A few dressed operators in place of all of T1 and T2: 7 electrons in 6 orbitals of the radical C=N[S] with its H4–C–N–S dihedral at 160°

The radical CH₂NS (SMILES C=N[S]), turned about its C–N bond so that the dihedral H4–C–N–S is 160° (from 180°). Bond lengths in Å: C–N 1.26; N–S 1.55. We keep 7 electrons in 6 localized ROHF/6-31G* orbitals of the doublet, and freeze the other 24. Filled in the mean field: 1 = σ(N–S), 2 = π(C–N), 3 = π(N–S). Half filled: 4 = π*(N–S). Empty: 5 = π*(C–N), 6 = σ*(N–S).

H = Σ h_pq E_pq + ½ Σ (pq|rs)(E_pq E_rs − δ_qr E_ps), where E_pq = a_p†a_q + b_p†b_q, and a and b annihilate up and down electrons. Our bounds are for this finite model, defined by these rounded integrals, with h_pq = h_qp, (pq|rs) = (qp|rs) = (rs|pq) and all others zero. Repulsion integrals under 10 were replaced by their mean field. All energies are in millihartree.
h11 = −4079, h22 = −3020, h33 = −3277, h44 = −2407, h55 = −2584, h66 = −2618, h12 = −19, h13 = −1, h14 = 21, h16 = −480, h23 = −4, h24 = −3, h25 = 622, h34 = −390, h36 = −84, h45 = 3, h46 = −46, h56 = −27
(11|11) = 764, (11|22) = 450, (11|33) = 549, (11|44) = 407, (11|55) = 438, (11|66) = 588, (22|22) = 512, (22|33) = 435, (22|44) = 294, (22|55) = 495, (22|66) = 372, (33|33) = 535, (33|44) = 381, (33|55) = 417, (33|66) = 457, (44|44) = 410, (44|55) = 292, (44|66) = 407, (55|55) = 510, (55|66) = 367, (66|66) = 533
(12|12) = 35, (13|13) = 71, (14|14) = 15, (15|15) = 33, (16|16) = 125, (23|23) = 18, (25|25) = 147, (26|26) = 12, (34|34) = 98, (35|35) = 15, (36|36) = 31, (46|46) = 25, (56|56) = 17
(11|13) = 10, (11|16) = 120, (11|25) = −157, (11|34) = 68, (22|14) = −10, (22|16) = 99, (22|25) = −50, (22|34) = 99, (22|36) = 29, (22|46) = 16, (33|13) = −18, (33|14) = −17, (33|16) = 89, (33|25) = −120, (33|34) = 98, (33|36) = 13, (33|46) = 12, (44|25) = −63, (44|34) = −24, (55|14) = −10, (55|16) = 96, (55|25) = −22, (55|34) = 90, (55|36) = 24, (55|46) = 13, (66|13) = 23, (66|14) = 11, (66|16) = 54, (66|25) = −116, (66|34) = 17
(12|15) = −32, (12|26) = 15, (12|56) = −21, (13|14) = 17, (13|16) = −13, (13|25) = 12, (13|34) = −30, (13|46) = 23, (14|16) = −10, (14|34) = −17, (14|36) = 10, (15|26) = −16, (15|35) = −10, (15|56) = 21, (16|25) = −56, (16|34) = 75, (16|36) = 26, (16|46) = 12, (23|35) = −14, (25|34) = −38, (26|56) = −13, (34|36) = 24

Can we bound the energy E of the lowest doublet to within 0.3 with a few well-chosen sums of cubic operators? The variational 2-RDM (two-electron reduced density matrix) lower bound, or bootstrap, is a semidefinite program. Its unknowns are the one- and two-body moments (expectation values), and it minimizes ⟨H⟩ under conditions that the true state meets. The moments that it finds, the minimizer, need not be those of any state. They can be taken real, and averaged over spin rotations. For an open shell, averaging over rotations makes the program smaller but the bound weaker. We start with the sum rules ⟨N⟩ = 7, ⟨E_pq N⟩ = 7⟨E_pq⟩ and ⟨S²⟩ = ¾, and with ⟨O†O⟩ ≥ 0 for every O that removes two electrons (the P condition), adds two (Q) or moves one (G). The three-index conditions T1 and T2 are large, so we impose them only on a few chosen operators, such as eigenvectors of their matrices at the current minimizer. Each can give a separate inequality, or a row of a small matrix, which covers their combinations too. At each step we try further conditions, shortlist them by their results, and from that list keep the cheapest that meets the target, or else the cheapest that gains at least nine tenths as much as the best.

For orbital 1, say, α1 = a1†a1, β1 = b1†b1, α1′ = 1 − α1, n1 = E11, m1 = 2 − n1, q1 = n1 − 1, S1 is its spin, and z1 and d1 project on zero and double occupation. A configuration lists the number of electrons in each orbital. The upper bound comes from a trial state, here the lowest doublet eigenvector, at −13859.449. Its main configurations, with their weights rounded down, are 222100 95.3%, 202120 3.0%, 121201 0.40%, 022102 0.28%, 112111 0.25%, 211210 0.22%. Numbers are computed in floating point unless they are called proved. Proved bounds are rounded outwards. Unproved energies and gains can be off by 1 in their last digit, as we round them so that they add up. Working uses the printed numbers, an expectation value given without working uses the unrounded moments, and a 0 may be a small number rounded.

Step 1. P, Q and G give −13864.308, which leaves a gap of 4.859. We show a few of the moments, rounded, in units of 10⁻⁴. We mostly pick ones that differ a lot from the trial state's, or that a test below depends on.
moment | meaning | trial state | minimizer
d6 | σ*(N–S) doubly occupied | 41 | 65
m1n5 | holes in σ(N–S) times electrons in π*(C–N) | 45 | 201
m3n5 | holes in π(N–S) times electrons in π*(C–N) | 36 | 161
n5n6 | electrons in π*(C–N) times electrons in σ*(N–S) | 38 | 217
E21E65 | electrons from σ(N–S) to π(C–N) and from π*(C–N) to σ*(N–S) | 241 | 300
E52E43 | electrons from π(C–N) to π*(C–N) and from π(N–S) to π*(N–S) | 665 | 863
E61E43 | electrons from σ(N–S) to σ*(N–S) and from π(N–S) to π*(N–S) | −900 | −1040
Against the trial state, the minimizer changes the terms of H that move no electrons by +6.71. Among the others, it saves most on moving two electrons from σ(N–S) and π(N–S) to π*(N–S) and σ*(N–S) (−2.22), then two electrons from π(C–N) and π(N–S) to π*(N–S) and π*(C–N) (−1.50), then a pair from σ(N–S) to σ*(N–S) (−1.47).

Erdahl's T1 condition is ⟨O†O + OO†⟩ ≥ 0 for any sum O of products of three annihilators. The three-body terms cancel. T2 is like T1, but for products of a creator followed by two annihilators.
We count one eigenvector for each spin multiplet, and mark the quartets with a star. T1's lowest eigenvalues are −58, −46, −39, −34, −31, −30, −28, −23, −17, −15, −14, −13. T2's lowest eigenvalues are −77, −70, −66, −63, −61, −54, −51, −49, −47, −45, −43, −42. The lowest eigenvector of T2 begins 0.43 a5†b4a4 − 0.28 a5†a5b2 − 0.25 a4†b6a4 − 0.25 b4†b6b4 − 0.24 b5†b5b2. These terms carry 45% of its weight, and on their own give ⟨O†O + OO†⟩ = 738, so the small terms are what makes it negative.

To find the numbered tests, we scan thousands of simple three-index inequalities at the minimizer, and pick a few that it breaks, favouring short ones with a large estimated gain.

(1) This tests the amplitude for moving two electrons from σ(N–S) and π*(C–N) to π(C–N) and σ*(N–S) with the T2 operators u = b6†a1a6, v = b1†a1a3 and w = b5†a2a6, writing (u,v) for ⟨u†v + vu†⟩.
(u,u) = ⟨α1α6β6′ + α1′α6′β6⟩ = ⟨½ n6 − d6 + ⅔ S1·S6⟩ = ½(192) − 65 + ⅔(−46) ≈ 0.3
(v,v) = ⟨α1β1′α3 + α1′β1α3′⟩ = ⟨½ m1 − z1 + ⅔ S1·S3⟩ = ½(164) − 43 + ⅔(−23) ≈ 23.7
(w,w) = ⟨α2β5′α6 + α2′β5α6′⟩ = ⟨½ n6 + ¼ m2n5 − ¼ m2n6 − ¼ n5n6 + ⅓ S2·S5 + ⅓ S2·S6 + ⅓ S5·S6⟩ = ½(192) + ¼(1391) − ¼(92) − ¼(217) + ⅓(−32) + ⅓(8) + ⅓(−26) ≈ 350
(u,v) = ⟨−a3†b6†b1a6⟩ = ⟨−⅙ E31n6 − ⅓ E61E36⟩ = −⅙(−72) − ⅓(67) ≈ −10.3
(u,w) = ⟨−a2†b6†b5a1⟩ = ⟨−⅓ E21E65 − ⅙ E61E25⟩ = −⅓(300) − ⅙(−276) = −54
(v,w) = 0
For O = 6u + 2v + w, (O,O) = 36(0.3) + 4(23.7) + 350 + 24(−10.3) + 12(−54) + 4(0) ≈ −440, which is impossible. The trial state gives 280.

T2′ extends T2 by letting each of its two squares add its own single annihilators, on any of the same orbitals, to O. Three sets in braces give the orbitals for each of O's three factors. Eigenvectors halfway to the trial state are taken at the mean of its moments and the minimizer's.
A condition's cost is its number of Lagrange multipliers: one for an equation or inequality, and r(r + 1)/2 for each spin block with r rows, which makes 2034 for P, Q and G. Its gain is the rise in the bound when we add it and solve again.
To search for good orbitals for a type of condition, we estimate the gains of many choices, solve with up to three of the most promising, and list the best. Other candidates may just take the orbitals of a numbered test. In all we solve with 13 conditions, and list 11.
condition | cost | gain
lowest T2 eigenvector | 1 | 0.118
(1) with any coefficients | 6 | 0.142
10 lowest T1 eigenvectors as separate inequalities | 10 | 0.495
10 lowest T2 eigenvectors as separate inequalities | 10 | 0.684
18 lowest T1 eigenvectors as separate inequalities | 18 | 0.524
10 lowest T1 eigenvectors halfway to the trial state as one matrix | 46 | 1.107
10 lowest T1 eigenvectors as one matrix | 55 | 1.016
10 lowest T2 eigenvectors as one matrix | 55 | 1.092
10 lowest T2 eigenvectors halfway to the trial state as one matrix | 55 | 1.543
T2′ on the commutators [H, a_p] | 171 | 0.000
T2 on {3,4,6}†{1,3}{1,6} | 276 | 0.435
We keep the 10 lowest T2 eigenvectors halfway to the trial state as one matrix, and the gap falls to 3.316.

Step 2.
moment | meaning | trial state | minimizer
z1 | σ(N–S) empty | 32 | 42
S2·S4 | spin correlation of π(C–N) and π*(N–S) | 0 | −30
S4·S5 | spin correlation of π*(N–S) and π*(C–N) | 0 | 56
E21E65 | electrons from σ(N–S) to π(C–N) and from π*(C–N) to σ*(N–S) | 241 | 303
E42E53 | electrons from π(C–N) to π*(N–S) and from π(N–S) to π*(C–N) | −303 | −498

T1's lowest eigenvalues are −54, −35, −30, −28, −27, −24, −19, −15*, −14, −12*, −11, −10. T2's lowest eigenvalues are −62, −58, −53, −48, −44, −41, −36, −35, −33, −32, −30, −28. The lowest eigenvector of T2 begins 0.58 a5†b5a4 − 0.32 a5†a5b4 + 0.28 b4†b5b2 + 0.26 b5†b5b4 + 0.24 a4†a5b2. These terms carry 64% of its weight, and on their own give ⟨O†O + OO†⟩ = −18.

(2) This tests the amplitude for moving two electrons from σ(N–S) and π*(C–N) to π(C–N) and σ*(N–S) with the T2 operators u = b1†a1a6, v = b3†a1a6 and w = b2†a1a5.
(u,u) = ⟨α1β1′α6 + α1′β1α6′⟩ = ⟨½ m1 − z1 + ⅔ S1·S6⟩ = 6
(v,v) = ⟨α1β3′α6 + α1′β3α6′⟩ = ⟨½ m1 − ¼ m1m3 − ¼ m1n6 + ¼ m3n6 + ⅓ S1·S3 + ⅓ S1·S6 + ⅓ S3·S6⟩ = 13
(w,w) = ⟨α1β2′α5 + α1′β2α5′⟩ = ⟨½ m1 − ¼ m1m2 − ¼ m1n5 + ¼ m2n5 + ⅓ S1·S2 + ⅓ S1·S5 + ⅓ S2·S5⟩ = 364
(u,v) = ⟨b3†b1α1′ − b3†b1α6⟩ = ⟨½ E31m1 − ⅓ E31n6 − ⅙ E61E36⟩ = 12
(u,w) = ⟨−a6†b2†b1a5⟩ = ⟨−⅓ E21E65 − ⅙ E61E25⟩ = −55
(v,w) = ⟨−a6†b2†b3a5⟩ = ⟨−⅓ E23E65 − ⅙ E63E25⟩ = −7
For O = 6u − 3v + w, (O,O) = 36(6) + 9(13) + 364 − 36(12) + 12(−55) − 6(−7) = −353, which is impossible. The trial state gives 206.

We solve with 12 conditions, and list 10.
condition | cost | gain
lowest T1 eigenvector | 1 | 0.023
lowest T2 eigenvector | 1 | 0.030
(2) with any coefficients | 6 | 0.145
10 lowest T1 eigenvectors as separate inequalities | 10 | 0.350
10 lowest T2 eigenvectors as separate inequalities | 10 | 0.434
18 lowest T1 eigenvectors as separate inequalities | 18 | 0.364
10 lowest T1 eigenvectors as one matrix | 39 | 0.459
10 lowest T2 eigenvectors as one matrix | 55 | 0.556
10 lowest T2 eigenvectors in one matrix with those kept | 210 | 0.710
T1 on {1,2}{5,6}{1,3,5} | 246 | 0.197
We keep the 10 lowest T2 eigenvectors in one matrix with those kept, and the gap falls to 2.606.

Step 3.
moment | meaning | trial state | minimizer
n5 | electrons in π*(C–N) | 684 | 731
m1m2 | holes in σ(N–S) times holes in π(C–N) | 36 | 60
m1n6 | holes in σ(N–S) times electrons in σ*(N–S) | 200 | 230
S2·S4 | spin correlation of π(C–N) and π*(N–S) | 0 | 11
E42E53 | electrons from π(C–N) to π*(N–S) and from π(N–S) to π*(C–N) | −303 | −459

T1's lowest eigenvalues are −18, −13, −11, −9.4, −9.0, −7.7*, −7.1, −5.9, −3.8, −3.3, −1.8*, −0.8*. T2's lowest eigenvalues are −22, −20, −19, −18, −17, −17, −16, −16, −14*, −14, −14, −14. The lowest eigenvector of T2 begins 0.34 a5†b5a4 − 0.30 a2†a4b2 + 0.23 b5†b5b2 + 0.23 a6†b6a4 + 0.20 b4†b5b2. These terms carry 35% of its weight, and on their own give ⟨O†O + OO†⟩ = 21.

(3) This tests the amplitude for moving a pair from σ(N–S) to π(C–N) with the T2 operators u = b2†a1a6 and v = b1†a2a6.
(u,u) = ⟨α1β2′α6 + α1′β2α6′⟩ = ⟨½ m1 − ¼ m1m2 − ¼ m1n6 + ¼ m2n6 + ⅓ S1·S2 + ⅓ S1·S6 + ⅓ S2·S6⟩ = ½(149) − ¼(60) − ¼(230) + ¼(54) + ⅓(−19) + ⅓(−43) + ⅓(9) ≈ −2.2, which is already impossible
(v,v) = ⟨β1′α2α6 + β1α2′α6′⟩ = ⟨½ m2 − ¼ m1m2 + ¼ m1n6 − ¼ m2n6 + ⅓ S1·S2 + ⅓ S1·S6 + ⅓ S2·S6⟩ = ½(709) − ¼(60) + ¼(230) − ¼(54) + ⅓(−19) + ⅓(−43) + ⅓(9) ≈ 366
(u,v) = ⟨−a2†b2†b1a1⟩ = ⟨−½ E21²⟩ = −½(84) = −42
For O = 9u + v, (O,O) = 81(−2.2) + 366 + 18(−42) ≈ −568, which is impossible. The trial state gives 219.

Braces limit O to some orbitals.
We solve with 12 conditions, and list 10.
condition | cost | gain
lowest T1 eigenvector | 1 | 0.019
(3) with any coefficients | 3 | 0.040
10 lowest T1 eigenvectors as separate inequalities | 10 | 0.230
10 lowest T2 eigenvectors as separate inequalities | 10 | 0.429
12 lowest T1 eigenvectors as separate inequalities | 12 | 0.233
20 lowest T2 eigenvectors as separate inequalities | 20 | 0.448
10 lowest T1 eigenvectors as one matrix | 46 | 0.373
10 lowest T2 eigenvectors as one matrix | 46 | 0.498
T1 on {1,3,4,6} | 220 | 0.137
10 lowest T2 eigenvectors in one matrix with those kept | 436 | 0.698
We keep the 10 lowest T2 eigenvectors in one matrix with those kept, and the gap falls to 1.908.

Step 4.
moment | meaning | trial state | minimizer
n5 | electrons in π*(C–N) | 684 | 721
m1n6 | holes in σ(N–S) times electrons in σ*(N–S) | 200 | 219
S1·S2 | spin correlation of σ(N–S) and π(C–N) | −15 | −22
S2·S4 | spin correlation of π(C–N) and π*(N–S) | 0 | 9
E42E53 | electrons from π(C–N) to π*(N–S) and from π(N–S) to π*(C–N) | −303 | −474
Against the trial state, the minimizer changes the terms of H that move no electrons by +2.23. Among the others, it saves most on moving two electrons from π(C–N) and π(N–S) to π*(N–S) and π*(C–N) (−0.94), then two electrons from σ(N–S) and π(C–N) to π*(C–N) and σ*(N–S) (−0.61), then a pair from σ(N–S) to σ*(N–S) (−0.52).

T1's lowest eigenvalues are −12, −7.2, −5.4, −4.5, −3.7, −2.9, −2.6*, −2.4*, −2.0, −0.8, −0.2*, −0.1. T2's lowest eigenvalues are −14, −11, −10, −9.4, −9.3, −8.9, −8.3, −7.9, −7.7, −7.6*, −7.3, −6.8. The lowest eigenvector of T2 begins 0.39 a2†a4b2 − 0.23 a5†b5a4 − 0.21 a2†b6a3 − 0.21 a2†b4a2 + 0.18 b2†b4b2. These terms carry 33% of its weight, and on their own give ⟨O†O + OO†⟩ = 13.

(4) This tests the amplitude for moving a pair from σ(N–S) to π(C–N) with the T2 operators u = b2†a1a6, v = b1†a2a6 and w = b2†a1a4.
(u,u) = ⟨α1β2′α6 + α1′β2α6′⟩ = ⟨½ m1 − ¼ m1m2 − ¼ m1n6 + ¼ m2n6 + ⅓ S1·S2 + ⅓ S1·S6 + ⅓ S2·S6⟩ = ½(143) − ¼(40) − ¼(219) + ¼(52) + ⅓(−22) + ⅓(−43) + ⅓(7) ≈ 0.4
(v,v) = ⟨β1′α2α6 + β1α2′α6′⟩ = ⟨½ m2 − ¼ m1m2 + ¼ m1n6 − ¼ m2n6 + ⅓ S1·S2 + ⅓ S1·S6 + ⅓ S2·S6⟩ = ½(703) − ¼(40) + ¼(219) − ¼(52) + ⅓(−22) + ⅓(−43) + ⅓(7) ≈ 364
(w,w) = ⟨α1β2′α4 + α1′β2α4′⟩ = ⟨¼ m1 + ¼ m2 − ¼ m1m2 − ¼ m1q4 + ¼ m2q4 + ⅓ S1·S2 + ⅓ S1·S4 + ⅓ S2·S4⟩ = ¼(143) + ¼(703) − ¼(40) − ¼(44) + ¼(46) + ⅓(−22) + ⅓(−3) + ⅓(9) ≈ 197
(u,v) = ⟨−a2†b2†b1a1⟩ = ⟨−½ E21²⟩ = −½(60) = −30
(u,w) = ⟨−a6†a4α1′ + a6†a4β2′⟩ = ⟨−⅙ E64m1 + ⅓ E64m2 − ⅙ E61E14 − ⅙ E62E24⟩ = −⅙(4) + ⅓(40) − ⅙(−10) − ⅙(9) ≈ 12.8
(v,w) = 0
For O = 14u + v − w, (O,O) = 196(0.4) + 364 + 197 + 28(−30) − 28(12.8) − 2(0) = −559, which is impossible. The trial state gives 547. Mixing in 559/1106 ≈ 51% of the trial state would repair it, so alone it can close at most that much of the gap.

We solve with 11 conditions, and list 10.
condition | cost | gain
lowest T1 eigenvector | 1 | 0.016
lowest T2 eigenvector | 1 | 0.042
(4) alone | 1 | 0.013
10 lowest T1 eigenvectors as separate inequalities | 10 | 0.096
10 lowest T2 eigenvectors as separate inequalities | 10 | 0.161
6 lowest T1 eigenvectors halfway to the trial state as one matrix | 16 | 0.157
10 lowest T1 eigenvectors as one matrix | 39 | 0.144
10 lowest T2 eigenvectors as one matrix | 46 | 0.232
T2 on {1,2,3}†{6}{1,2} | 99 | 0.027
10 lowest T2 eigenvectors in one matrix with those kept | 744 | 0.419
We keep the 10 lowest T2 eigenvectors in one matrix with those kept, and the gap falls to 1.489.

Step 5.
moment | meaning | trial state | minimizer
n5 | electrons in π*(C–N) | 684 | 708
q4 | excess electrons in π*(N–S) | 83 | 71
z1 | σ(N–S) empty | 32 | 36
E52² | a pair from π(C–N) to π*(C–N) | −3464 | −3496
E31n6 | an electron from σ(N–S) to π(N–S), times electrons in σ*(N–S) | −58 | −62

T1's lowest eigenvalues are −6.5, −4.6, −3.8, −2.8, −2.5, −1.8*, −1.5, −0.9. T2's lowest eigenvalues are −8.0, −7.2, −6.9, −6.4, −5.9, −5.6, −5.5*, −5.3, −4.6, −4.4, −4.3*, −4.1. The lowest eigenvector of T2 begins 0.42 a1†a4b1 − 0.38 a6†b6a4 + 0.22 b1†b4b1 − 0.21 b6†b6b4 − 0.20 a1†b4a1. These terms carry 45% of its weight, and on their own give ⟨O†O + OO†⟩ = 9.

(5) This tests the amplitude for moving an electron from σ(N–S) to π(N–S) with the T2 operators u = b1†a1a6, v = b3†a1a6 and w = b2†a2a6.
(u,u) = ⟨α1β1′α6 + α1′β1α6′⟩ = ⟨½ m1 − z1 + ⅔ S1·S6⟩ = ½(140) − 36 + ⅔(−43) ≈ 5.3
(v,v) = ⟨α1β3′α6 + α1′β3α6′⟩ = ⟨½ m1 − ¼ m1m3 − ¼ m1n6 + ¼ m3n6 + ⅓ S1·S3 + ⅓ S1·S6 + ⅓ S3·S6⟩ = ½(140) − ¼(62) − ¼(213) + ¼(99) + ⅓(−11) + ⅓(−43) + ⅓(5) ≈ 9.7
(w,w) = ⟨α2β2′α6 + α2′β2α6′⟩ = ⟨½ m2 − z2 + ⅔ S2·S6⟩ = ½(693) − 319 + ⅔(8) ≈ 33
(u,v) = ⟨b3†b1α1′ − b3†b1α6⟩ = ⟨½ E31m1 − ⅓ E31n6 − ⅙ E61E36⟩ = ½(−13) − ⅓(−62) − ⅙(48) ≈ 6.2
(u,w) = ⟨−a1†b2†b1a2⟩ = ⟨⅔ S1·S2⟩ = ⅔(−17) ≈ −11.3
(v,w) = ⟨−a2†b3†b2a1⟩ = ⟨⅙ E31m2 − ⅓ E32E21⟩ = ⅙(−6) − ⅓(−5) ≈ 0.7
For O = 3u − 2v + w, (O,O) = 9(5.3) + 4(9.7) + 33 − 12(6.2) + 6(−11.3) − 4(0.7) = −25.5, which is impossible. The trial state gives 48. So alone it can close at most 25.5/73.5 ≈ 35% of the gap.

We solve with 10 conditions, and list 9.
condition | cost | gain
(5) alone | 1 | 0.012
4 lowest T1 eigenvectors halfway to the trial state as one matrix | 7 | 0.060
8 lowest T1 eigenvectors as separate inequalities | 8 | 0.060
10 lowest T2 eigenvectors as separate inequalities | 10 | 0.165
8 lowest T1 eigenvectors as one matrix | 29 | 0.085
10 lowest T2 eigenvectors halfway to the trial state as one matrix | 39 | 0.246
10 lowest T2 eigenvectors as one matrix | 46 | 0.207
T2 on {1,2,3,5}†{6}{1,2} | 172 | 0.017
10 lowest T2 eigenvectors in one matrix with those kept | 1134 | 0.347
We keep the 10 lowest T2 eigenvectors in one matrix with those kept, and the gap falls to 1.142.

Step 6.
moment | meaning | trial state | minimizer
n5 | electrons in π*(C–N) | 684 | 704
q4 | excess electrons in π*(N–S) | 83 | 69
S3·S4 | spin correlation of π(N–S) and π*(N–S) | 0 | −7
E61E43 | electrons from σ(N–S) to σ*(N–S) and from π(N–S) to π*(N–S) | −900 | −927
E61E52 | electrons from σ(N–S) to σ*(N–S) and from π(C–N) to π*(C–N) | 827 | 857

T1's lowest eigenvalues are −3.6, −2.6, −1.6, −1.3, −0.9*, −0.6, −0.3. T2's lowest eigenvalues are −4.7, −4.3, −3.9, −3.7, −3.3, −3.1, −3.0*, −3.0, −2.8, −2.5*, −2.4, −2.4. The lowest eigenvector of T2 begins 0.24 a1†b1a1 − 0.23 a6†b6a4 + 0.21 a1†a4b1 − 0.20 a3†b1a1 − 0.20 a6†b6a6 + 0.20 b2†b6b1. These terms carry 27% of its weight, and on their own give ⟨O†O + OO†⟩ = 577.

condition | cost | gain
lowest T1 eigenvector | 1 | 0.015
7 lowest T1 eigenvectors as separate inequalities | 7 | 0.035
10 lowest T2 eigenvectors as separate inequalities | 10 | 0.087
7 lowest T1 eigenvectors as one matrix | 22 | 0.040
10 lowest T2 eigenvectors as one matrix | 39 | 0.111
10 lowest T2 eigenvectors halfway to the trial state as one matrix | 39 | 0.145
T1 on {5}{1,2,6}{1,2,3,4} | 255 | 0.003
10 lowest T2 eigenvectors in one matrix with those kept | 1555 | 0.215
We keep the 10 lowest T2 eigenvectors in one matrix with those kept, and the gap falls to 0.927.

We stop here, at our limit of six steps.

These six additions cost 4134, and fall short of the target. Leaving out each addition in turn would lose 0.000, 0.000, 0.000, 0.000, 0.000 and 0.215. For comparison, P, Q and G would leave 2.077 with all of T1 at a cost of 2695, or 0.174 with all of T2′ at a cost of 30201.

For the member of the multiplet with Sz = S, which S₊ annihilates, instead of the average over rotations, P, Q and G alone would cost 5772 and leave an energy gap of 2.904.

For the conditions that we kept, the Lagrange multipliers write H as a constant plus terms with nonnegative expectation values (a sum-of-squares certificate, too long to print). Rounding them and the trial state, checking in exact arithmetic and rounding the result outwards proves −13860.376 ≤ E ≤ −13859.448.
Evaluating the certificate in the trial state shows where the remaining gap is, rounded so as to add up: 0.014 in P, 0.073 in Q, 0.237 in G, 0.041 in step 5's addition and 0.562 in step 6's addition. The other conditions have under 0.001 each.